A two-dimensional trion with unlike holes: a moment bootstrap for the energy, and which identities to add

Particles 1, 2 and 3 move in the xy plane with masses 10, 12.5 and 1 and charges 1, 1 and −1, and their centre of mass is at rest. The distances of 1 and 2 from 3 are a and b, and from each other u. Throughout, ∇² stands for Σ∇ᵢ²/mᵢ and ∇f·∇g for Σ∇ᵢf·∇ᵢg/mᵢ, summed over the moving particles. E is the ground-state energy. In units with ħ = 1, in which the Coulomb energy of unit charges at unit distance is 1,
  H = −∇²/2 + V, with V = −1/a − 1/b + 1/u.
A large variational calculation gives E ≈ −2.24170 (computed), and the continuum starts at −50/27. The task is to prove a lower bound without a basis set.

The configurations are |a − b| ≤ u ≤ a + b. The cosines of the triangle's angles at 1, 2 and 3 are c₁ = (a² + u² − b²)/(2au), c₂ = (b² + u² − a²)/(2bu) and c = (a² + b² − u²)/(2ab). The lowest state is unique and has no nodes, so it is a function of a, b and u. With Δ = ∇²,
  |∇a|² = 11/10, |∇b|² = 27/25, |∇u|² = 9/50, ∇a·∇b = c, ∇a·∇u = c₁/10, ∇b·∇u = 2c₂/25, Δa = 11/(10a), Δb = 27/(25b), Δu = 9/(50u).

Let ψ be the lowest state, ⟨X⟩ the mean of X with weight |ψ|², and g = ∇ ln ψ. For any function f, ⟨f(H − E)⟩ = 0, which after integrating by parts reads
  ⟨f|g|²/2 + f(V − E) − Δf/4⟩ = 0.
For any vector field Y, integrating by parts gives
  ⟨Y·g + div Y/2⟩ = 0,
where div(h∇v) = ∇h·∇v + hΔv. Here Y and ∇f must stay bounded near the charges, have no jumps, and grow at most like a power, so that no boundary term is left. The bootstrap keeps a few of these identities, forgets that they come from a wave function, and allows any probability distribution of the configuration and of g that satisfies them. The bound is the lowest energy of any allowed distribution. An identity that this distribution already satisfies can't improve it alone. One that it violates may not either, if other distributions tie with it. To prove a bound, add the identities with multipliers, so that f and Y become sums, and κ multiplies the virial theorem, ⟨|g|²/2 − V′/2⟩ = 0, where V′ is the derivative of V with respect to a dilation, which multiplies each term by its degree in length. Completing the square in g gives
  ⟨f(V − E) − κV′/2 − Δf/4 + div Y/2 − |Y|²/(2(f + κ))⟩ ≤ 0, provided that f ≥ 0 and f + κ ≥ 0.
So if the function in these brackets is nowhere negative with E₀ in place of E, then (E − E₀)⟨f⟩ ≥ 0, and E ≥ E₀. “Proved” means that this was verified rigorously for all configurations by Bernstein subdivision. Proved bounds are rounded down, and the gaps and their percentages come from the bounds and E as printed. Limits are for ε → 0⁺, and a vanishing probability can still add to a mean that is large there. The distributions are rounded, so they meet even the kept identities only to within about 3% of their terms.

Each round scans a list of 28 simple identities for single additions, taking each f with its matching Y. It also looks for groups, by adding all the identities up to some degree and, if they gain, dropping the least useful in turn. It sets aside additions that gain too little, are numerically doubtful, or would bring more than 8 new identities or 20 in all. Of the rest it keeps the one with the largest estimate of ln(old gap/new gap)/(n + 1), even if another has a better bound. Here n is the number of identities added, and the gap is to the computed E. Any other additions shown are picked afterwards, and only if their bounds are worse and don't nearly tie. The tests on the distributions also come afterwards, and play no part in the choice.

Start with (1), (2) and (3):
  (1) f = 1: ⟨|g|²⟩/2 − ⟨1/a⟩ − ⟨1/b⟩ + ⟨1/u⟩ − E = 0.
  (2) Y = ∇a: ⟨∇a·g⟩ + 11⟨1/a⟩/20 = 0.
  (3) Y = ∇b: ⟨∇b·g⟩ + 27⟨1/b⟩/50 = 0.
With f = 1 and Y = 1.82∇a + 1.86∇b, E ≥ −7.1 is proved, which leaves a gap of 4.9 to the computed E.
The allowed distribution with the lowest energy is about this one (computed), which no wave function has:
  probability 1 at a = 1, b = 1/ε + 1, u = 1/ε (particle 2 far away, in line on the same side of 3), with g = −1.82∇a − 1.86∇b
  probability 7.1ε at a = 1 + ε, b = ε, u = 1 (particle 2 at 3, in line on the same side of 3), with g = −1.82∇a − 1.86∇b
  probability 6ε at a = ε, b = 1 + ε, u = 1 (particle 1 at 3, in line on the same side of 3), with g = −1.82∇a − 1.86∇b

Round 1. Some of the candidate identities, tested on this distribution with E = −7.1:
  (4) Y = ∇u: ⟨∇u·g⟩ + 9⟨1/u⟩/100 = 0.
    Here the left side is 0.0332 + 0 ≈ 0.0332.
  (5) f = u: ⟨u|g|²⟩/2 − 9⟨1/u⟩/200 + 1 − ⟨u/a⟩ − ⟨u/b⟩ − E⟨u⟩ = 0.
    Here the left side tends to +∞.
  (6) Y = u∇a: ⟨u∇a·g⟩ + 11⟨u/a⟩/20 + ⟨c₁⟩/20 = 0.
    Here the left side tends to −∞.
  (7) Y = u∇u: ⟨u∇u·g⟩ + 9/50 = 0.
    Here the left side tends to +∞.
  (8) f = b: ⟨b|g|²⟩/2 − 27⟨1/b⟩/100 − 1 − ⟨b/a⟩ + ⟨b/u⟩ − E⟨b⟩ = 0.
    Here the left side tends to +∞.
  (9) Y = b∇a: ⟨b∇a·g⟩ + 11⟨b/a⟩/20 + ⟨c⟩/2 = 0.
    Here the left side tends to −∞.
  (10) Y = a∇a: ⟨a∇a·g⟩ + 11/10 = 0.
    Here the left side is −3.86 + 1.10 ≈ −2.76.
  (11) Y = a∇b: ⟨a∇b·g⟩ + 27⟨a/b⟩/50 + ⟨c⟩/2 = 0.
    Here the left side is −3.83 + 3.83 + 0.50 ≈ 0.50.
  (12) f = a: ⟨a|g|²⟩/2 − 11⟨1/a⟩/40 − 1 − ⟨a/b⟩ + ⟨a/u⟩ − E⟨a⟩ = 0.
    Here the left side is 7.08 − 1.93 − 1.00 − 7.10 + 0 + 7.10 ≈ 4.15.
  (13) The virial theorem, from ⟨[H, G]⟩ = 0 for the generator G of dilations: ⟨|g|²⟩/2 − ⟨1/a⟩/2 − ⟨1/b⟩/2 + ⟨1/u⟩/2 = 0.
    Here the left side is 7.08 − 3.50 − 3.55 + 0 ≈ 0.03.
Adding identities to those kept so far would give (computed):
  (4): no gain (meaning under about 1% of what is left to gain)
  (5), (6), (7), (8), (9), (10) and (11): E ≥ −2.9
  (10), (11) and (12): no gain
  (13): no gain
Keep (5), (6), (7), (8), (9), (10) and (11). Leaving one of them out would give, for example (computed):
  (5), (6), (7), (8), (10) and (11) alone: E ≥ −3.1
  (5), (6), (7), (8), (9) and (11) alone: E ≥ −4.5
With f = 1 + 1.1b + 2.1u and Y = (1.95 − 3.7a + 2b + 4u)∇a + (2.53 + 4a)∇b + 5u∇u, E ≥ −2.89 is proved, which leaves a gap of 0.65.

Round 2. Some of the candidate identities:
  (14) Y = a∇u: ⟨a∇u·g⟩ + 9⟨a/u⟩/100 + ⟨c₁⟩/20 = 0.
  (15) Y = b∇b: ⟨b∇b·g⟩ + 27/25 = 0.
  (16) f = ab: ⟨ab|g|²⟩/2 − 27⟨a/b⟩/100 − 11⟨b/a⟩/40 − ⟨a⟩ + ⟨ab/u⟩ − ⟨b⟩ − ⟨c⟩/2 − E⟨ab⟩ = 0.
  (17) Y = ab∇a: ⟨ab∇a·g⟩ + 11⟨b⟩/10 + ⟨ac⟩/2 = 0.
  (18) Y = ab∇b: ⟨ab∇b·g⟩ + 27⟨a⟩/25 + ⟨bc⟩/2 = 0.
  (19) Y = u∇b: ⟨u∇b·g⟩ + 27⟨u/b⟩/50 + ⟨c₂⟩/25 = 0.
Adding identities to those kept so far would give (computed):
  (14): no gain
  (4): E ≥ −2.80
  (16), (17) and (18): E ≥ −2.70
  (4), (15) and (19): E ≥ −2.52
Keep (4), (15) and (19). Leaving one of them out would give, for example (computed):
  (4) and (15) alone: E ≥ −2.77
  (4) and (19) alone: E ≥ −2.77
With f = 1 + 0.03b + 3.88u and Y = (2 − 3.25a + 3.3b + 3.84u)∇a + (2.1 + 3.2a − 3.3b + 4u)∇b + (9.4u − 4)∇u, E ≥ −2.53 is proved, which leaves a gap of 0.29.

Round 3. Some of the candidate identities:
  (20) f = bu: ⟨bu|g|²⟩/2 − 9⟨b/u⟩/200 − 27⟨u/b⟩/100 − ⟨bu/a⟩ + ⟨b⟩ − ⟨u⟩ − ⟨c₂⟩/25 − E⟨bu⟩ = 0.
  (21) Y = bu∇a: ⟨bu∇a·g⟩ + 11⟨bu/a⟩/20 + ⟨bc₁⟩/20 + ⟨uc⟩/2 = 0.
  (22) f = a²: ⟨a²|g|²⟩/2 − 11/10 − ⟨a²/b⟩ + ⟨a²/u⟩ − ⟨a⟩ − E⟨a²⟩ = 0.
  (23) Y = a²∇b: ⟨a²∇b·g⟩ + 27⟨a²/b⟩/50 + ⟨ac⟩ = 0.
  (24) Y = b∇u: ⟨b∇u·g⟩ + 9⟨b/u⟩/100 + ⟨c₂⟩/25 = 0.
Adding identities to those kept so far would give (computed):
  (20), (21), (22) and (23): E ≥ −2.413
  (24): E ≥ −2.513
  (13): no gain
  (14): E ≥ −2.507
Keep (20), (21), (22) and (23). With f = 1 − 0.15b + 2.91u + 0.48a² + 0.34bu and Y = (1.873 − 1.7a + 2.6b + 2.35u + 0.7bu)∇a + (1.79 + 2.5a − 2.6b + 3.2u + a²)∇b + (9.7u − 5.2)∇u, E ≥ −2.419 is proved, which leaves a gap of 0.18.

Round 4. Some of the candidate identities:
  (25) Y = u²∇b: ⟨u²∇b·g⟩ + 27⟨u²/b⟩/50 + 2⟨uc₂⟩/25 = 0.
Adding identities to those kept so far would give (computed):
  (13): E ≥ −2.399
  (13), (16) and (17): E ≥ −2.376
  (25): no gain
  (18): no gain
Keep (13), (16) and (17). Leaving one of them out would give, for example (computed):
  (13) and (16) alone: E ≥ −2.399
  (16) and (17) alone: E ≥ −2.392
With f = 1 + 0.3b + 3.52u + 1.47a² − 0.8ab + 0.97bu, Y = (2.77 − 0.8a + 3.2b + 3u − 2ab + 2bu)∇a + (2.91 + 3a − 2.5b + 3.5u + 3a²)∇b + (15.5u − 9.5)∇u and κ = 0.9, E ≥ −2.383 is proved, which leaves a gap of 0.14.

With 20 identities, the gap is 2.9% of the first one, and 36% of the binding energy.